Temple's inequality by Wick ordering in two dimensions

A particle in two dimensions has H = −∇² + V with V = 2x⁴ + 2x³y + y⁴/2 + x² + xy + y² (ħ²/2m = 1). E₀ is its lowest energy. Enclose E₀ from the mean and variance of H in a Gaussian.

Bounds are rounded outwards (lower ones down, upper ones up), and energy variances are rounded up. Gaps and percentages come from the rounded numbers as printed.

The ground state is unchanged by every reversal of coordinates that keeps V; let E₁ be the next such level. With V₀ = x² + y²,
  V − V₀ = 2(x² + xy/2 − y²/4)² + (3/8)(2xy/3 + y²)² + (1/3)(xy + 3/2)² − 3/4
V₀'s first such excited state is the one that grows as x² times its Gaussian, at 1 + 1 + 2 + 2 = 6, so E₁ ≥ 6 − 3/4 = 21/4 = ρ. If E₁ ≥ ρ, then (H − E₀)(H − ρ) ≥ 0, so a state of mean energy η < ρ and variance σ² gives Temple's bounds η − σ²/(ρ − η) ≤ E₀ ≤ η.

If a Gaussian φ² gives x the variance α, the Wick powers :x²: = x² − α, :x³: = x³ − 3αx and :x⁴: = x⁴ − 6αx² + 3α² are orthogonal, with ⟨(:xⁿ:)²⟩ = n!αⁿ. Mixed powers are their products. In them, the constant term of Hφ/φ is η and the rest gives σ².

Take φ = e^(−x² − y²), with variances (1/4, 1/4). Then
  Hφ/φ = 2x⁴ + 2x³y + y⁴/2 − 3x² + xy − 3y² + 4
    = 2:x⁴: + 2:x³y: + (1/2):y⁴: + (5/2):xy: − (9/4):y²: + 95/32
  σ² = 2²(3/32) + 2²(3/128) + (1/2)²(3/32) + (5/2)²(1/16) + (9/4)²(1/8) ≤ 1.52
with 42% of that from :y²:. So η = 95/32 and E₀ ≥ 95/32 − 1.52/(21/4 − 95/32) > 2.30.

Take φ = e^(−x² − 3y²/4), with variances (1/4, 1/3). Then
  Hφ/φ = 2x⁴ + 2x³y + y⁴/2 − 3x² + xy − 5y²/4 + 7/2
    = 2:x⁴: + 2:x³y: + (1/2):y⁴: + (5/2):xy: − (1/4):y²: + 23/8
  σ² = 2²(3/32) + 2²(1/32) + (1/2)²(8/27) + (5/2)²(1/12) + (1/4)²(2/9) ≤ 1.11
with 47% of that from :xy:. So η = 23/8 and E₀ ≥ 23/8 − 1.11/(21/4 − 23/8) = 9149/3800 > 2.40.

So 2.40 ≤ E₀ ≤ 2.88, a gap of 17% of the zero-point energy. Numerically (uncertified) E₀ ≈ 2.752. On the same scale the lower bounds 2.30 and 2.40 miss it by 16% and 13%, and the upper bounds 2.97 and 2.88 by 7.9% and 4.7%.